Three charges in a plane, antisymmetric: a lower bound from the local energy, built term by term

Particles 1, 2 and 3 move in the xy plane with masses 1, 1 and 4 and charges −1, −1 and 2, and their centre of mass is at rest. The distances of 1 and 2 from 3 are a and b, and from each other u. Throughout, ∇² stands for Σ∇ᵢ²/mᵢ and ∇f·∇g for Σ∇ᵢf·∇ᵢg/mᵢ, summed over the moving particles. E is the lowest level with orbital angular momentum 0 whose spatial wave function is antisymmetric in 1 and 2 and even under y → −y. In units with ħ = 1, in which the Coulomb energy of unit charges at unit distance is 1,
  H = −∇²/2 + V, with V = −2/a − 2/b + 1/u.
A large variational calculation gives E ≈ −6.6394 (computed), and the continuum for this symmetry starts at −6.4. The task is to prove a lower bound without a basis set.

Use Hylleraas's coordinates s = a + b, t = a − b and u. Let p = ab, and let c = (a² + b² − u²)/(2ab) be the cosine of the angle at 3. So V = 1/u − 2s/p, and the configurations are |t| ≤ u ≤ s. The lowest state is unique and has no nodes beyond those that its symmetry forces, so it is χ times a function of s, t and u that is even in t, where χ = st. As ∇²χ = 0, ∇²(χf) = χΔf, where Δf = ∇²f + 2∇χ·∇f/χ. Then
  |∇s|² = 5/2 + c/2, |∇t|² = 5/2 − c/2, |∇u|² = 2, ∇s·∇t = 0, ∇s·∇u = s(1 − c)/u, ∇t·∇u = t(1 + c)/u, Δs = 5/s + 5s/(4p) + c/s, Δt = 5/t − 5t/(4p) − c/t, Δu = 6/u.

The local energy of φ = χ exp(−S) is
  W = Hφ/φ = V + ΔS/2 − |∇S|²/2.
For any state ψ of this form, integration by parts gives ⟨ψ|H − W|ψ⟩ = ∫|∇ψ − ψ∇φ/φ|²/2 ≥ 0, so E ≥ inf W (Barta's inequality). Here S must be finite inside the region. It may have cusps, but no kink across a surface, which would add a delta function to W. W is concave in the coefficients of S, so optimizing them is a convex problem with one constraint for each configuration, and only a few constraints are active. Adding a multiple of f to S changes W at the rate Δf/2 − ∇S·∇f. It can raise the best bound by at most its coefficient times the sum of these rates, weighted by the active constraints' Lagrange multipliers. Limits are for ε → 0⁺. Where W diverges, the constraint is that its leading coefficient is not negative, and the rates are those of that coefficient. The rates use the printed coefficients. Multipliers and optimized values are only computed. The multipliers add up to 1, apart from those where W diverges, and negligible ones are left out. “Proved” means that W ≥ the bound, with its denominators cleared, was verified rigorously for all configurations by Bernstein subdivision. Proved bounds are rounded down, and the gaps and their percentages come from the bounds and E as printed.

Start with S = αs + βu, for which
  W = 5α/(2s) + (3β + 1)/u − 5α²/4 − β² − αβs(1 − c)/u + (5α − 16)s/(8p) + αc/(2s) − α²c/4.
With β = 0 and α = 3.2, E ≥ −15.4 is proved, which leaves a gap of 8.8 to the computed E.
At the optimum, the active constraints are:
  (1) s = 2/ε, t = 1/ε, u = 1/ε (both far away, in line on the same side of 3): W → −3α²/2 − β², multiplier 1
  (2) s = 1 + ε, t = 1, u = 1 (particle 2 at 3, in line on the same side of 3): εW → 5α/4 − 4, multiplier 7.7

Each new term comes from a scan of simple ones, with constants sized from the variational wave function. Every candidate in turn is added, with all the coefficients roughly optimized, and one is picked by how much of the gap it closes, with a penalty for a long Δf. The other candidates shown are sampled afterwards, favouring those that gain, but leaving out any that beat it or nearly tie. Pairs of the candidates shown are tried too, though some may be skipped. A pair is kept only if it looks clearly better than those tried that include the term picked and have no tiny coefficient. The search also tries dropping a term that it added earlier, or changing any constant in it. These tries are reported only when they are adopted.

Round 1. About 80 candidates are tried for a term γf, including these:
  f = t²u/s², Δf = 2t²(3 + 4c)/(s²u) + 3u(5 − c)/s² + t²u(5 + c)/s⁴ − 5t²u/(s²p).
  f = t²u/(3 + s)³, Δf = 2t²(5 + 2c)/(u(3 + s)³) + 3u(5 − c)/(3 + s)³ − 5t²u/(2p(3 + s)³) + 6st²(c − 1)/(u(3 + s)⁴) − 3t²u(5 + c)/(s(3 + s)⁴) − 15st²u/(4p(3 + s)⁴) + 6t²u(5 + c)/(3 + s)⁵.
  f = t²/u, Δf = −2t²(3 + 2c)/u³ + 3(5 − c)/u − 5t²/(2up).
  f = a²/(5 + a) + b²/(5 + b).
  f = s², Δf = 15 + 5s²/(2p) + 3c. It makes ε²W → −6γ² at s = 1/ε + 1, t = 0, u = 1, so γ = 0.
  f = st²/(s² + t²), Δf = (3s² − t²)(4s⁶ − 11s⁴t² + 2s⁴u² − 11s²t⁴ + 4t⁶ + 2t⁴u²)/(s(s² + t²)³(s² − t²)).
  f = t⁴/(1 + s)³, Δf = 10t²(5 − c)/(1 + s)³ − 5t⁴/(p(1 + s)³) − 3t⁴(5 + c)/(s(1 + s)⁴) − 15st⁴/(4p(1 + s)⁴) + 6t⁴(5 + c)/(1 + s)⁵.
With all the coefficients optimized again:
  f | rates at (1), (2) | weighted sum | best γ | bound
  t²u/s² | 2.4, −5 | −36 | −0.35 | −9.8
  t²u/(3 + s)³ | 0, −0.054 | −0.42 | no gain (meaning under about 1% of what is left to gain)
  t²/u | 0, −2.5 | −19 | −0.29 | −10.5
  a²/(5 + a) + b²/(5 + b) | −9.6, 0 | −9.6 | −3.3 | −7.7
  st²/(s² + t²) | 1.2, −0.63 | −3.7 | −0.76 | −12.8
  t⁴/(1 + s)³ | 1.8, −0.86 | −4.8 | no gain
Keep a²/(5 + a) + b²/(5 + b), so that S = αs + βu + γ(a²/(5 + a) + b²/(5 + b)).
With γ = −3.3, β = 0.15 and α = 3.35, E ≥ −7.69 is proved, which leaves a gap of 1.1.
At the optimum, the active constraints are:
  (1) s = 2.85, t = 2.58, u = 2.58451 (14° apart as seen from 3): multiplier 0.59
  (2) s = 30.45, t = 30.2, u = 30.45 (in line on opposite sides of 3): multiplier 0.41

Round 2. About 80 candidates are tried for a term δf, including these:
  f = u/(1 + s)², Δf = 6/(u(1 + s)²) + 4s(c − 1)/(u(1 + s)³) − 2u(5 + c)/(s(1 + s)³) − 5su/(2p(1 + s)³) + 3u(5 + c)/(1 + s)⁴.
  f = s². It makes ε²W → −6δ² at s = 1/ε + 1, t = 0, u = 1, so δ = 0.
  f = ln(5 + s²), Δf = 3(5 + c)/(5 + s²) + 5s²/(2p(5 + s²)) − 2s²(5 + c)/(5 + s²)².
  f = ln(5 + u²), Δf = 16/(5 + u²) − 8u²/(5 + u²)².
  f = t²/(10 + s)³, Δf = 3(5 − c)/(10 + s)³ − 5t²/(2p(10 + s)³) − 3t²(5 + c)/(s(10 + s)⁴) − 15st²/(4p(10 + s)⁴) + 6t²(5 + c)/(10 + s)⁵.
  f = t²/u.
  f = ln(10 + u), Δf = 6/(u(10 + u)) − 2/(10 + u)².
With all the coefficients optimized again:
  f | rates at (1), (2) | weighted sum | best δ | bound
  u/(1 + s)² | 0.36, −0.0064 | 0.21 | 0.80 | −7.57
  ln(5 + s²) | −0.48, 0.095 | −0.24 | −0.52 | −7.62
  ln(5 + u²) | 1.1, −0.23 | 0.55 | 0.31 | −7.62
  t²/(10 + s)³ | −0.0032, −0.0016 | −0.0025 | −36 | −7.64
  t²/u | −6.8, 3.1 | −2.7 | −0.14 | −7.42
  ln(10 + u) | 0.19, −0.087 | 0.076 | 2.3 | −7.62
Keep t²/u, so that S = αs + βu + γ(a²/(5 + a) + b²/(5 + b)) + δt²/u.
With δ = −0.14, γ = −2.7, β = −0.05 and α = 3.05, E ≥ −7.43 is proved, which leaves a gap of 0.79.
At the optimum, the active constraints are:
  (1) s = 3.22, t = 2.94, u = 3.08 (89° apart as seen from 3): multiplier 1
  (2) s = 1 + ε, t = 0, u = ε (particles 1 and 2 together): εW → 3β + 6δ + 1, multiplier 0.13

Round 3. About 80 candidates are tried for a term ηf, including these:
  f = a²/(0.5 + a) + b²/(0.5 + b).
  f = ln(10 + s² + t²), Δf = 4(100 + 7s² + 7t² + u²)/(10 + s² + t²)².
  f = ln(1 + u), Δf = 6/(u(1 + u)) − 2/(1 + u)².
  f = u²/(s + u), Δf = 16/(s + u) + 4s(c − 1)/(s + u)² − u²(5 + c)/(s(s + u)²) − 14u/(s + u)² − 5su²/(4p(s + u)²) + 4su(1 − c)/(s + u)³ + u²(9 + c)/(s + u)³.
  f = s². It makes ε²W → −6η² at s = 1/ε + 1, t = 0, u = 1, so η = 0.
  f = t², Δf = 15 − 5t²/(2p) − 3c. It makes ε²W → −4η² at s = 2/ε, t = 1/ε, u = 1/ε, so η = 0.
One more from the sample is left out, because its weighted sum of rates is unreliable.
With all the coefficients optimized again:
  f | rates at (1), (2) | weighted sum | best η | bound
  a²/(0.5 + a) + b²/(0.5 + b) | 0.91, 0 | 0.91 | 0.34 | −7.17
  ln(10 + s² + t²) | −0.13, 0 | −0.13 | −0.85 | −7.31
  ln(1 + u) | −0.15, 3 | 0.24 | 0.47 | −7.33
  u²/(s + u) | −0.17, 0 | −0.17 | −1.1 | −7.31
Keep a²/(0.5 + a) + b²/(0.5 + b), so that S = αs + βu + γ(a²/(5 + a) + b²/(5 + b)) + δt²/u + η(a²/(0.5 + a) + b²/(0.5 + b)).
With η = 0.33, δ = −0.14, γ = −3, β = −0.04 and α = 2.92, E ≥ −7.18 is proved, which leaves a gap of 0.54.
At the optimum, the active constraints are:
  (1) s = 2.8, t = 2.38, u = 2.57 (82° apart as seen from 3): multiplier 0.93
  (2) s = 23.91, t = 23.6, u = 23.91 (in line on opposite sides of 3): multiplier 0.07
  (3) s = 1 + ε, t = 1, u = 1 (particle 2 at 3, in line on the same side of 3): εW → 5α/4 − 5δ/2 − 4, multiplier 1.1
  (4) s = 1 + ε, t = 0, u = ε (particles 1 and 2 together): εW → 3β + 6δ + 1, multiplier 0.1

Round 4. About 80 candidates are tried for a term ζf, including these:
  f = t²/(5 + u²), Δf = 3(5 − c)/(5 + u²) − 5t²/(2p(5 + u²)) − 8t²(3 + c)/(5 + u²)² + 16t²u²/(5 + u²)³.
  f = t⁴/(1 + s)³.
  f = t²u/s².
  f = ln(10 + s² + t²).
One more from the sample is left out, because its weighted sum of rates is unreliable.
With all the coefficients optimized again:
  f | rates at (1), (2), (3), (4) | weighted sum | best ζ | bound
  t²/(5 + u²) | 0.32, 0.34, −0.42, 0 | −0.14 | no gain
  t⁴/(1 + s)³ | 3.3, 1.9, −0.86, 0 | 2.3 | no gain
  t²u/s² | 5.5, −2.9, −5, 0 | −0.59 | −0.15 | −7.13
  ln(10 + s² + t²) | −0.20, 0.062, 0, 0 | −0.18 | −1.1 | −7.05
Keep ln(10 + s² + t²), so that S = αs + βu + γ(a²/(5 + a) + b²/(5 + b)) + δt²/u + η(a²/(0.5 + a) + b²/(0.5 + b)) + ζ ln(10 + s² + t²).
With ζ = −1.1, η = 0.3, δ = −0.13, γ = −2.5, β = −0.07 and α = 2.94, E ≥ −7.06 is proved, which leaves a gap of 0.42.
At the optimum, the active constraints are:
  (1) s = 2.5, t = 2.06, u = 2.29 (90° apart as seen from 3): multiplier 0.92
  (2) s = 1/ε + 0.43, t = 1/ε, u = 1/ε (particle 1 far away, in line on the same side of 3): multiplier 0.08
  (3) s = 1 + ε, t = 1, u = 1 (particle 2 at 3, in line on the same side of 3): εW → 5α/4 − 5δ/2 − 4, multiplier 1.1
  (4) s = 1 + ε, t = 0, u = ε (particles 1 and 2 together): εW → 3β + 6δ + 1, multiplier 0.034

Round 5. Try other constants in the term a²/(5 + a) + b²/(5 + b), written as a²/(k + a) + b²/(k + b):
  k = 1: −7.59
  k = 2: −7.26
  k = 10: −6.96
  k = 30: −7.18
Keep k = 10, so that S = αs + βu + γ(a²/(10 + a) + b²/(10 + b)) + δt²/u + η(a²/(0.5 + a) + b²/(0.5 + b)) + ζ ln(10 + s² + t²).
With ζ = −2, η = 0.2, δ = −0.13, γ = −2.5, β = −0.073 and α = 2.94, E ≥ −6.98 is proved, which leaves a gap of 0.34.

So far, S = 2.94s − 0.073u − 2.5(a²/(10 + a) + b²/(10 + b)) − 0.13t²/u + 0.2(a²/(0.5 + a) + b²/(0.5 + b)) − 2 ln(10 + s² + t²)
gives E ≥ −6.98. The gap is 3.9% of the first one, and 140% of the binding energy. Optimized, all the terms give −6.96, and leaving out one that was added earlier would give:
  without a²/(10 + a) + b²/(10 + b): −10.1
  without t²/u: −6.99
  without a²/(0.5 + a) + b²/(0.5 + b): −7.14

The search went further. Those steps are left out, as each gained little or was not proved, but they did lead to a better bound. The best one proved is E ≥ −6.94, which leaves a gap of 0.30, and comes from
  S = 3.1s + 0.11u − 2.7(a²/(10 + a) + b²/(10 + b)) − 0.05t²/u + 0.23(a²/(0.5 + a) + b²/(0.5 + b)) − 2.6 ln(10 + s² + t²) − 0.34 ln(1 + u).